A lower bound worked in full for SeF₂ with F1–Se–F2 at 150°, (4e, 4o)

The model geometry is C2v, with these bond lengths in Å: each Se–F 1.74. Angle: F1–Se–F2 98°. From there the angle F1–Se–F2 is set to 150°. H is the Coulomb Hamiltonian of 4 electrons in the 4 natural orbitals of a ¹A₁ CASSCF/cc-pVDZ solution, with 24 inner orbitals (11 a₁, 2 a₂, 5 b₁, 6 b₂) kept full.

Orbitals (C2v labels; main atomic weights):
1 (b₂): σ(Se–F); F 2p 82%, Se 4p 16%
2 (a₁): mixed; F 2p 67%, Se 4p 27%
3 (a₁): in-plane π*(Se–F); Se 4p 61%, F 2p 24%
4 (b₂): σ*(Se–F); Se 4p 53%, F 2p 17%, non-valence 24%

With E_pq = Σ_σ a†_pσ a_qσ, and leaving out the constant energy of the nuclei and inner orbitals, H = Σ h_pq E_pq + ½ Σ (pq|rs)(E_pq E_rs − δ_qr E_ps). The integrals below, rounded to whole millihartrees (mEh), define this finite model, whose lower bounds say nothing about the continuum. Those not related to them by permutation symmetry are zero.
h₁₁ = −1921, h₂₂ = −1756, h₃₃ = −1301, h₄₄ = −1064, h₁₄ = −94, h₂₃ = −155
(11|11) = 488, (22|22) = 436, (33|33) = 447, (44|44) = 501, (11|22) = 453, (11|33) = 431, (11|44) = 471, (22|33) = 420, (22|44) = 447, (33|44) = 453
(12|12) = 225, (13|13) = 105, (14|14) = 99, (23|23) = 106, (24|24) = 97, (34|34) = 134
(11|14) = 75, (11|23) = 99, (12|13) = 132, (12|24) = 120, (12|34) = 164, (13|24) = 98, (13|34) = 94, (14|22) = 65, (14|23) = 94, (14|33) = 34, (14|44) = 41, (22|23) = 74, (23|33) = 35, (23|44) = 61, (24|34) = 89

Enclose its lowest singlet energy E by a trial state and a certificate short enough to check.

Energy bounds are rounded outwards (lower ones down, upper ones up), and floors on eigenvalues and the certificate's constant are rounded down. Gaps come from the printed energies.

The determinant Φ with occupations |2200⟩ has E₀ = 2h₁₁ + 2h₂₂ + (11|11) + (22|22) + 4(11|22) − 2(12|12) = −5068. These orthogonal functions have its spin:
E₃₂²Φ/2, with coupling to Φ (23|23) = 106, lies −2h₂₂ + 2h₃₃ − (22|22) + (33|33) − 4(11|22) + 4(11|33) + 2(12|12) − 2(13|13) = 1073 above it
E₃₁E₄₂Φ, with squared norm 4 and coupling to Φ 4(13|24) − 2(14|23) = 204
E₄₁²Φ/2, with coupling to Φ (14|14) = 99
E₃₁²Φ/2, with coupling to Φ (13|13) = 105
E₄₂²Φ/2, with coupling to Φ (24|24) = 97
On Φ and these, H − E₀ has the lower triangle [0; 106, 1073; 204, −516, 6484; 99, 0, −516, 1959; 105, 225, 64, 134, 1305; 97, 134, 64, 225, 0, 1773]. The coefficients 1, −0.1, −0.04, −0.05, −0.05, −0.04 give E ≤ −5068 − 34.418/1.023 ≤ −5101.64. Full CI, which is numerically exact, gives E ≤ −5124.598, so the correlation energy E₀ − E is 56.598 mEh.

On 4 electrons, H is a sum over pairs of K = (h + h′)/3 + v, where h and h′ act on the pair's two electrons and v is their repulsion. A singlet has on average 3 singlet and 3 triplet pairs. Each costs at least K's lowest eigenvalue for its spin (the D condition). The normalized pair 11 has 2×(−1921)/3 + 488 = −792.7, and 12 has (−1921 − 1756)/3 + 453 ± 225. Here are K's blocks, as rounded lower triangles, each with a floor on its eigenvalues that was proved by exact elimination.
Singlet 11, 14, 22, 23, 33, 44: [−792.7; 61.8, −425.0; 225.0, 169.7, −734.7; 186.7, 262.0, 31.6, −493.0; 105.0, 132.9, 106.0, −23.6, −420.3; 99.0, 13.7, 97.0, 125.9, 134.0, −208.3] ≥ −1052.0
Singlet 12, 13, 24, 34: [−547.7; 179.3, −538.0; 153.7, 258.0, −396.0; 192.0, 96.7, 98.3, −201.3] ≥ −759.9
Triplet 12, 13, 24, 34: [−997.7; −84.7, −748.0; 86.3, 70.0, −590.0; 4.0, 91.3, −79.7, −469.3] ≥ −1051.8
Triplet 14, 23: [−623.0; 66.0, −705.0] ≥ −741.7
So E ≥ −3×1052.0 − 3×1051.8 = −6311.4, a gap of 2097% of the correlation energy.

Holes give the Q condition. The full shell has the Fock elements F₁₁ = −1921 + 488 + 2×453 − 225 + 2×431 − 105 + 2×471 − 99 = 848, F₂₂ = −1756 + 436 + 2×453 − 225 + 2×420 − 106 + 2×447 − 97 = 892, F₃₃ = −1301 + 447 + 2×431 − 105 + 2×420 − 106 + 2×453 − 134 = 1409, F₄₄ = −1064 + 501 + 2×471 − 99 + 2×447 − 97 + 2×453 − 134 = 1849, F₁₄ = 6 and F₂₃ = 53, and the energy tr(h + F) = −1044. Its 4 holes have −F for h and the same repulsion, and form 3 singlet and 3 triplet pairs.
Singlet 11, 14, 22, 23, 33, 44: [−77.3; 103.2, −329.0; 225.0, 169.7, −158.7; 186.7, 262.0, 79.7, −241.0; 105.0, 132.9, 106.0, 24.5, −492.3; 99.0, 55.2, 97.0, 125.9, 134.0, −731.7] ≥ −821.8
Singlet 12, 13, 24, 34: [98.0; 213.3, −216.3; 183.0, 258.0, −369.7; 192.0, 126.0, 132.3, −499.0] ≥ −596.8
Triplet 12, 13, 24, 34: [−352.0; −50.7, −426.3; 57.0, 70.0, −563.7; 4.0, 62.0, −45.7, −767.0] ≥ −794.8
Triplet 14, 23: [−527.0; 66.0, −453.0] ≥ −565.7
So E ≥ −1044 − 3×821.8 − 3×794.8 = −5893.8, a gap of 1359%.

Subtracting squares first does better. Let γ_pq = ⟨E_pq⟩ and Γ_pq,rs = Σ_στ ⟨a†_pσ a†_qτ a_sτ a_rσ⟩ = Γ_qp,sr = Γ_rs,pq in a real state, so that ⟨H⟩ = Σ h_pq γ_pq + ½ Σ (pr|qs) Γ_pq,rs. ‖B‖² is ⟨B†B⟩ summed over any spin components, P†_pq = a†_p↑a†_q↓ + a†_q↑a†_p↓ (one term if p = q), and σ_pq = a†_p σ a_q with Pauli's matrices.
s₁ = ‖P†₁₂ + 0.49P†₁₃ + 0.39P†₂₄ + 0.16P†₃₄‖² = 2.8356 − 1.2401γ₁₁ − 1.1521γ₂₂ − 0.2657γ₃₃ − 0.1777γ₄₄ − 0.9368γ₁₄ − 1.1048γ₂₃ + Γ₁₂,₁₂ + Γ₁₂,₂₁ + 0.2401Γ₁₃,₁₃ + 0.2401Γ₁₃,₃₁ + 0.1521Γ₂₄,₂₄ + 0.1521Γ₂₄,₄₂ + 0.0256Γ₃₄,₃₄ + 0.0256Γ₃₄,₄₃ + 0.98Γ₁₂,₁₃ + 0.78Γ₁₂,₂₄ + 0.98Γ₁₂,₃₁ + 0.32Γ₁₂,₃₄ + 0.78Γ₁₂,₄₂ + 0.32Γ₁₂,₄₃ + 0.3822Γ₁₃,₂₄ + 0.1568Γ₁₃,₃₄ + 0.3822Γ₁₃,₄₂ + 0.1568Γ₁₃,₄₃ + 0.1248Γ₂₄,₃₄ + 0.1248Γ₂₄,₄₃
s₂ = ‖P†₂₂ + 0.95P†₁₁ + 0.17P†₃₃ + 0.16P†₄₄‖² = 1.957 − 0.9025γ₁₁ − γ₂₂ − 0.0289γ₃₃ − 0.0256γ₄₄ + 0.45125Γ₁₁,₁₁ + 0.5Γ₂₂,₂₂ + 0.01445Γ₃₃,₃₃ + 0.0128Γ₄₄,₄₄ + 0.95Γ₁₁,₂₂ + 0.1615Γ₁₁,₃₃ + 0.152Γ₁₁,₄₄ + 0.17Γ₂₂,₃₃ + 0.16Γ₂₂,₄₄ + 0.0272Γ₃₃,₄₄
s₃ = ‖P†₁₁ + 0.94P†₂₃ + 0.87P†₁₄ + 0.06P†₃₃‖² = 4.2846 − 1.7569γ₁₁ − 0.8836γ₂₂ − 0.8872γ₃₃ − 0.7569γ₄₄ − 1.74γ₁₄ − 0.1128γ₂₃ + 0.5Γ₁₁,₁₁ + 0.7569Γ₁₄,₁₄ + 0.7569Γ₁₄,₄₁ + 0.8836Γ₂₃,₂₃ + 0.8836Γ₂₃,₃₂ + 0.0018Γ₃₃,₃₃ + 1.74Γ₁₁,₁₄ + 1.88Γ₁₁,₂₃ + 0.06Γ₁₁,₃₃ + 1.6356Γ₁₄,₂₃ + 1.6356Γ₁₄,₃₂ + 0.1044Γ₁₄,₃₃ + 0.1128Γ₂₃,₃₃
s₄ = ‖P†₂₂ + 0.71P†₁₄ + 0.67P†₂₃ + 0.09P†₃₃‖² = 2.9141 − 0.5041γ₁₁ − 1.4489γ₂₂ − 0.457γ₃₃ − 0.5041γ₄₄ − 1.4606γ₂₃ + 0.5041Γ₁₄,₁₄ + 0.5041Γ₁₄,₄₁ + 0.5Γ₂₂,₂₂ + 0.4489Γ₂₃,₂₃ + 0.4489Γ₂₃,₃₂ + 0.00405Γ₃₃,₃₃ + 1.42Γ₁₄,₂₂ + 0.9514Γ₁₄,₂₃ + 0.9514Γ₁₄,₃₂ + 0.1278Γ₁₄,₃₃ + 1.34Γ₂₂,₂₃ + 0.09Γ₂₂,₃₃ + 0.1206Γ₂₃,₃₃
s₅ = ‖P†₁₃ − 0.63P†₁₂ + 0.4P†₂₄ − 0.06P†₃₄‖² = 3.121 − 1.3969γ₁₁ − 0.5569γ₂₂ − 1.0036γ₃₃ − 0.1636γ₄₄ + 0.624γ₁₄ + 1.308γ₂₃ + 0.3969Γ₁₂,₁₂ + 0.3969Γ₁₂,₂₁ + Γ₁₃,₁₃ + Γ₁₃,₃₁ + 0.16Γ₂₄,₂₄ + 0.16Γ₂₄,₄₂ + 0.0036Γ₃₄,₃₄ + 0.0036Γ₃₄,₄₃ − 1.26Γ₁₂,₁₃ − 0.504Γ₁₂,₂₄ − 1.26Γ₁₂,₃₁ + 0.0756Γ₁₂,₃₄ − 0.504Γ₁₂,₄₂ + 0.0756Γ₁₂,₄₃ + 0.8Γ₁₃,₂₄ − 0.12Γ₁₃,₃₄ + 0.8Γ₁₃,₄₂ − 0.12Γ₁₃,₄₃ − 0.048Γ₂₄,₃₄ − 0.048Γ₂₄,₄₃
s₆ = ‖σ₃₄ + 0.51σ₄₃ + 0.48σ₁₂ + 0.42σ₂₁‖² = 0.5292γ₁₁ + 0.6912γ₂₂ + 0.7803γ₃₃ + 3γ₄₄ − 0.8136Γ₁₂,₁₂ − 0.4068Γ₁₂,₂₁ − 2.5202Γ₃₄,₃₄ − 1.2601Γ₃₄,₄₃ − 1.2096Γ₁₁,₂₂ − 1.3296Γ₁₃,₂₄ − 2.6592Γ₁₃,₄₂ − 1.3884Γ₁₄,₂₃ − 2.7768Γ₁₄,₃₂ − 3.06Γ₃₃,₄₄
s₇ = ‖E₁₃ + 0.09E₄₂ + 0.07E₃₁‖² = 0.0049γ₁₁ + 0.0081γ₂₂ + γ₃₃ + 1.0049Γ₁₃,₃₁ + 0.0081Γ₂₄,₄₂ + 0.14Γ₁₁,₃₃ + 0.18Γ₁₂,₃₄ + 0.0126Γ₁₄,₃₂
s₈ = ‖P†₂₃ − 0.61P†₁₄ − 0.4P†₁₁ − 0.04P†₃₃‖² = 2.9058 − 0.5321γ₁₁ − γ₂₂ − 1.0016γ₃₃ − 0.3721γ₄₄ − 0.488γ₁₄ + 0.08γ₂₃ + 0.08Γ₁₁,₁₁ + 0.3721Γ₁₄,₁₄ + 0.3721Γ₁₄,₄₁ + Γ₂₃,₂₃ + Γ₂₃,₃₂ + 0.0008Γ₃₃,₃₃ + 0.488Γ₁₁,₁₄ − 0.8Γ₁₁,₂₃ + 0.016Γ₁₁,₃₃ − 1.22Γ₁₄,₂₃ − 1.22Γ₁₄,₃₂ + 0.0488Γ₁₄,₃₃ − 0.08Γ₂₃,₃₃
s₉ = ‖P†₂₃ − 0.47P†₁₄ − 0.34P†₂₂ − 0.04P†₃₃‖² = 2.559 − 0.2209γ₁₁ − 1.1156γ₂₂ − 1.0016γ₃₃ − 0.2209γ₄₄ + 0.76γ₂₃ + 0.2209Γ₁₄,₁₄ + 0.2209Γ₁₄,₄₁ + 0.0578Γ₂₂,₂₂ + Γ₂₃,₂₃ + Γ₂₃,₃₂ + 0.0008Γ₃₃,₃₃ + 0.3196Γ₁₄,₂₂ − 0.94Γ₁₄,₂₃ − 0.94Γ₁₄,₃₂ + 0.0376Γ₁₄,₃₃ − 0.68Γ₂₂,₂₃ + 0.0136Γ₂₂,₃₃ − 0.08Γ₂₃,₃₃

In ⟨H⟩ − 326.1s₁ − 293.4s₂ − 129s₃ − 149s₄ − 53s₅ − 50.9s₆ − 35.1s₇ − 6s₈ − 7s₉, these coefficients change:
constant: −2.8356×326.1 − 1.957×293.4 − 4.2846×129 − 2.9141×149 − 3.121×53 − 2.9058×6 − 2.559×7 ≥ −2686.55
γ₁₁: −1921 + 1.2401×326.1 + 0.9025×293.4 + 1.7569×129 + 0.5041×149 + 1.3969×53 − 0.5292×50.9 − 0.0049×35.1 + 0.5321×6 + 0.2209×7 ≈ −898.39
γ₂₂: −1756 + 1.1521×326.1 + 293.4 + 0.8836×129 + 1.4489×149 + 0.5569×53 − 0.6912×50.9 − 0.0081×35.1 + 6 + 1.1156×7 ≈ −749.17
γ₃₃: −1301 + 0.2657×326.1 + 0.0289×293.4 + 0.8872×129 + 0.457×149 + 1.0036×53 − 0.7803×50.9 − 35.1 + 1.0016×6 + 1.0016×7 ≈ −1031.94
γ₄₄: −1064 + 0.1777×326.1 + 0.0256×293.4 + 0.7569×129 + 0.5041×149 + 0.1636×53 − 3×50.9 + 0.3721×6 + 0.2209×7 ≈ −966.04
γ₁₄: −188 + 0.9368×326.1 + 1.74×129 − 0.624×53 + 0.488×6 ≈ 311.81
γ₂₃: −310 + 1.1048×326.1 + 0.1128×129 + 1.4606×149 − 1.308×53 − 0.08×6 − 0.76×7 ≈ 207.33
Γ₁₁,₁₁: 244 − 0.45125×293.4 − 0.5×129 − 0.08×6 ≈ 46.62
Γ₁₂,₁₂: 453 − 326.1 − 0.3969×53 + 0.8136×50.9 ≈ 147.28
Γ₁₂,₂₁: 225 − 326.1 − 0.3969×53 + 0.4068×50.9 ≈ −101.43
Γ₁₃,₁₃: 431 − 0.2401×326.1 − 53 ≈ 299.7
Γ₁₃,₃₁: 105 − 0.2401×326.1 − 53 − 1.0049×35.1 ≈ −61.57
Γ₁₄,₁₄: 471 − 0.7569×129 − 0.5041×149 − 0.3721×6 − 0.2209×7 ≈ 294.47
Γ₁₄,₄₁: 99 − 0.7569×129 − 0.5041×149 − 0.3721×6 − 0.2209×7 ≈ −77.53
Γ₂₂,₂₂: 218 − 0.5×293.4 − 0.5×149 − 0.0578×7 ≈ −3.6
Γ₂₃,₂₃: 420 − 0.8836×129 − 0.4489×149 − 6 − 7 ≈ 226.13
Γ₂₃,₃₂: 106 − 0.8836×129 − 0.4489×149 − 6 − 7 ≈ −87.87
Γ₂₄,₂₄: 447 − 0.1521×326.1 − 0.16×53 ≈ 388.92
Γ₂₄,₄₂: 97 − 0.1521×326.1 − 0.16×53 − 0.0081×35.1 ≈ 38.64
Γ₃₃,₃₃: 223.5 − 0.01445×293.4 − 0.0018×129 − 0.00405×149 − 0.0008×6 − 0.0008×7 ≈ 218.41
Γ₃₄,₃₄: 453 − 0.0256×326.1 − 0.0036×53 + 2.5202×50.9 ≈ 572.74
Γ₃₄,₄₃: 134 − 0.0256×326.1 − 0.0036×53 + 1.2601×50.9 ≈ 189.6
Γ₄₄,₄₄: 250.5 − 0.0128×293.4 ≈ 246.74
Γ₁₁,₁₄: 150 − 1.74×129 − 0.488×6 ≈ −77.39
Γ₁₁,₂₂: 225 − 0.95×293.4 + 1.2096×50.9 ≈ 7.84
Γ₁₁,₂₃: 264 − 1.88×129 + 0.8×6 = 26.28
Γ₁₁,₃₃: 105 − 0.1615×293.4 − 0.06×129 − 0.14×35.1 − 0.016×6 ≈ 44.87
Γ₁₁,₄₄: 99 − 0.152×293.4 ≈ 54.4
Γ₁₂,₁₃: 198 − 0.98×326.1 + 1.26×53 ≈ −54.8
Γ₁₂,₂₄: 240 − 0.78×326.1 + 0.504×53 ≈ 12.35
Γ₁₂,₃₁: 264 − 0.98×326.1 + 1.26×53 ≈ 11.2
Γ₁₂,₃₄: 196 − 0.32×326.1 − 0.0756×53 − 0.18×35.1 ≈ 81.32
Γ₁₂,₄₂: 130 − 0.78×326.1 + 0.504×53 ≈ −97.65
Γ₁₂,₄₃: 188 − 0.32×326.1 − 0.0756×53 ≈ 79.64
Γ₁₃,₂₄: 328 − 0.3822×326.1 − 0.8×53 + 1.3296×50.9 ≈ 228.64
Γ₁₃,₃₄: 188 − 0.1568×326.1 + 0.12×53 ≈ 143.23
Γ₁₃,₄₂: 188 − 0.3822×326.1 − 0.8×53 + 2.6592×50.9 ≈ 156.32
Γ₁₃,₄₃: 68 − 0.1568×326.1 + 0.12×53 ≈ 23.23
Γ₁₄,₂₂: 240 − 1.42×149 − 0.3196×7 ≈ 26.18
Γ₁₄,₂₃: 328 − 1.6356×129 − 0.9514×149 + 1.3884×50.9 + 1.22×6 + 0.94×7 ≈ 59.82
Γ₁₄,₃₂: 196 − 1.6356×129 − 0.9514×149 + 2.7768×50.9 − 0.0126×35.1 + 1.22×6 + 0.94×7 ≈ −1.95
Γ₁₄,₃₃: 188 − 0.1044×129 − 0.1278×149 − 0.0488×6 − 0.0376×7 ≈ 154.93
Γ₂₂,₂₃: 148 − 1.34×149 + 0.68×7 = −46.9
Γ₂₂,₃₃: 106 − 0.17×293.4 − 0.09×149 − 0.0136×7 ≈ 42.62
Γ₂₂,₄₄: 97 − 0.16×293.4 ≈ 50.06
Γ₂₃,₃₃: 70 − 0.1128×129 − 0.1206×149 + 0.08×6 + 0.08×7 ≈ 38.52
Γ₂₄,₃₄: 122 − 0.1248×326.1 + 0.048×53 ≈ 83.85
Γ₂₄,₄₃: 178 − 0.1248×326.1 + 0.048×53 ≈ 139.85
Γ₃₃,₄₄: 134 − 0.0272×293.4 + 3.06×50.9 ≈ 281.77
Sharing each, unrounded, among its equal moments gives new integrals, and a new K.
Singlet 11, 14, 22, 23, 33, 44: [−505.68; 18.77, −404.54; 7.84, 18.51, −506.66; 18.58, 28.93, 15.71, −455.44; 44.87, 109.56, 42.62, 76.11, −251.13; 54.40, 131.48, 50.06, 125.87, 281.77, −150.54] ≥ −514.28
Singlet 12, 13, 24, 34: [−503.34; 12.76, −405.31; 9.32, 192.48, −144.18; 80.48, 135.20, 146.40, 96.35] ≥ −514.28
Triplet 12, 13, 24, 34: [−300.48; 1.56, −282.17; 3.03, 36.16, −221.45; 0.84, 8.03, 6.56, −282.85] ≥ −300.62
Triplet 14, 23: [−249.48; 30.89, −279.70] ≥ −298.98
So E ≥ −2686.55 − 3×514.28 − 3×300.62 = −5131.25, a gap of 12%, and with the short trial state −5131.25 ≤ E ≤ −5101.64.

What each square buys, with the weights optimized afresh each time:
square | E ≥ with those up to it | E ≥ with all but it
s₁ | −5691 | −5805
s₂ | −5437 | −5553
s₃ | −5305.3 | −5307.5
s₄ | −5193.1 | −5294.9
s₅ | −5183.3 | −5186.2
s₆ | −5148.5 | −5182.3
s₇ | −5132.9 | −5148.5
s₈ | −5131.0 | −5131.5
s₉ | −5130.5 | −5131.0

A semidefinite program over all squares of aa, a†a† and a†a (DQG) certifies −5124.751 (a gap of 0.27%, in 0.07 s). Adding T1 and T2′, the sums of two squares of cubic operators whose three-electron terms cancel, gives −5124.599 (exact but for rounding).